Delsarte–Yudin bounds for 96 axes on ℝP³ with the Coulomb repulsion 1/r

N = 96 undirected axes in ℝ⁴ act as classical particles. Two at an angle θ have the distance r = sin θ. (As unit quaternions they are orientations of a rigid body, and θ is half the rotation angle.) The energy E sums 1/r over all 4560 pairs, and E₀ is its minimum.

Bounds are rounded outwards (lower ones down, upper ones up). Gaps come from the printed bounds, and shares of the gap are rounded so that they add up.

With t = cos²θ, a pair has f(t) = 1/(1 − t)^(1/2). The zonal polynomials of ℝP³ are P₁ = (4t − 1)/3, P₂ = (16t² − 12t + 1)/5, P₃ = (64t³ − 80t² + 24t − 1)/7, P₄ = (256t⁴ − 448t³ + 240t² − 40t + 1)/9, P₅ = (1024t⁵ − 2304t⁴ + 1792t³ − 560t² + 60t − 1)/11, … By the addition theorem, each structure factor S_k = 1 + (1/48) Σ_pairs P_k(t) is a sum of squares. For h = Σ c_k P_k,
E = 4608 c₀ − 48 h(1) + Σ_pairs (f − h) + 48 Σ_(k≥1) c_k S_k,
so E₀ ≥ 4608 c₀ − 48 h(1) if h ≤ f and c₁, c₂, … ≥ 0.

Where should h touch f? The uniform moments are ⟨t^j⟩ = 1/4, 1/8, 5/64, 7/128, 21/512, 33/1024, 429/16384, … If S₁ to S_m vanished, a particle's 95 partners would have Σ t^j = 96⟨t^j⟩ − 1 = 23, 11, 13/2, 17/4, 47/16, 67/32, 775/512, … up to j = m. Rule m, the Gauss or Radau quadrature for these sums, puts w partners at each root t of a polynomial. As f's derivatives are nonnegative, its Hermite interpolant there is an h ≤ f. Each has c_k ≥ 0, and proves E₀ ≥ 48 Σ w f. The last column is the rule's own 1 + Σ w P_(m+1)(t), which no real configuration can make negative. All entries are calculated from the unrounded t and w.
m | polynomial | t (w) | f(t) | lower bound | S_(m+1)
1 | 95t − 23 | 0.242 (95) | 1.149 | 5237 | −17
2 | t(23t − 11) | 0 (46.91), 11/23 (48.09) | 1.000, 1.384 | 5447 | −11
3 | 344t² − 243t + 19 | 0.090 (67.51), 0.617 (27.49) | 1.048, 1.616 | 5527.7 | −7.6
4 | t(38t² − 35t + 6) | 0 (30.5), 0.228 (46.65), 0.693 (17.85) | 1.000, 1.138, 1.806 | 5559.2 | −4.6
5 | 488t³ − 540t² + 141t − 5 | 0.042 (48.27), 0.335 (33.23), 0.730 (13.5) | 1.022, 1.226, 1.924 | 5569.59 | −1.5
6 | t(40t³ − 48t² + 15t − 1) | 0 (18), 0.091 (36.38), 0.371 (28.06), 0.737 (12.56) | 1.000, 1.049, 1.261, 1.952 | 5570.99 | 3.8
At m = 7, 128t⁴ − 56t³ − 60t² + 25t − 1 has a root outside (0, 1). Rule 6 has S₈ = 3.8, S₉ = −4.5, S₁₀ = 3.2, S₁₁ = 0.064, S₁₂ = 1.6.

For an explicit h of degree 4, round the nodes to 0, 0.2, 0.2, 0.7, 0.7 (doubled where h is tangent). Calculated unrounded and shown to 4 decimals, f's divided differences are
order 0: 1, 1.118, 1.118, 1.8257, 1.8257
order 1: 0.5902, 0.6988, 1.4154, 3.0429
order 2: 0.543, 1.4333, 3.255
order 3: 1.2718, 3.6434
order 4: 3.3879
h = 1 + 0.5902t + 0.543t(t − 0.2) + 1.2718t(t − 0.2)² + 3.3879t(t − 0.2)²(t − 0.7)
= 1 + 0.4376t + 1.1184t² − 2.4549t³ + 3.3879t⁴
= 1.2427 + 1.0333 P₁ + 0.714 P₂ + 0.38 P₃ + 0.1191 P₄.
Here f − h = t(t − 0.2)²(t − 0.7)² f⁽⁵⁾(ξ)/120 ≥ 0, h(1) = 3.489 and E₀ ≥ 5558.

Rule 6 violates S₉ ≥ 0. Linear programs go further, with h ≤ f proved in interval arithmetic.
degree | k > 6 held at S_k ≈ 0 | nearest shells t (w) with w ≥ 0.01, uncertified | lower bound | next S_k ≤ −0.002 (k ≤ 22) | seconds
9 | 9 | 0.152 (22.52), 0.387 (24.86), 0.739 (12.35) | 5571.17 | S₁₀ = −2.3 | 0.1
10 | 9, 10 | 0.237 (18), 0.411 (19.08), 0.74 (12.15) | 5571.29 | S₁₁ = −0.33 | 0.1
11 | 9, 10, 11 | 0.252 (17.88), 0.416 (17.89), 0.74 (12.12) | 5571.30 | S₁₆ = −1.1 | 0.1
16 | 9, 10, 11, 16 | 0.253 (17.74), 0.416 (17.78), 0.74 (12.12) | 5571.30 | S₁₇ = −0.13 | 0.1
22 | 9, 10, 11, 16, 17 | 0.254 (17.69), 0.416 (17.75), 0.74 (12.12) | 5571.30 | – | 0.2

The best of 1000 numerical descents has, numerically, 8 kinds of site, with t from 0 to 0.796. Its verified energy gives 5571.30 ≤ E₀ ≤ 5572.38. Random positions average 5806.0, so the correlation energy (the amount that the upper bound saves) is 233.6. Relative to the correlation energy, the gap is 144% at degree 1, 54% at 2, 19% at 3, 5.6% at 4, 1.2% at 5, 0.60% at 6, 0.52% at 9, 0.47% at 10, 0.46% at 11, 0.46% at 16 and 0.46% at 22.

Of the remaining gap of 1.08, Σ (f − h) supplies 38.9% (all shares are uncertified, and from unrounded values). Here the trial's pairs are assigned to the relaxed optimum's nearest shell in t:
r | partners, relaxed | partners, trial | share of gap
0.510 | 12.1 | 12.63 | 37.6%
0.764 | 17.7 | 18.33 | 1.2%
0.864 | 17.7 | 17.42 | 0.1%
0.960 | 17.8 | 14.79 | under 0.1%
0.980 | 17.9 | 19.58 | under 0.1%
0.998 | 11.7 | 12.25 | under 0.1%
The S_k supply 61.1%, with 5.5% from those that the next table leaves out. Forbidding P_k at degree 22 adds the last column to the relative gap. A 0 means zero within the solvers' tolerance.
k | c_k | relaxed S_k | trial S_k | share of gap | loss
1 | 1.10 | 0 | 9.5×10⁻⁷ | under 0.1% | 370%
2 | 0.839 | 0 | 0.00032 | 1.2% | 122%
3 | 0.549 | 0 | 0.0018 | 4.6% | 45%
4 | 0.295 | 0 | 0.0033 | 4.4% | 17%
5 | 0.119 | 0 | 0.0077 | 4.1% | 4.7%
6 | 0.0284 | 0 | 0.30 | 38.4% | 0.26%
7 | 0 | 4.6 | 4.2 | 0% | 0
8 | 0 | 0.96 | 0.73 | 0% | 0
9 | 0.00352 | 0 | 0.18 | 2.9% | 0.12%

No slack term can exceed the gap, so a ground state has every r ≥ 0.21 (by interval bounds on the last f − h; the trial's least is 0.451) and S₁ ≤ 1.08/(48c₁) ≤ 0.021.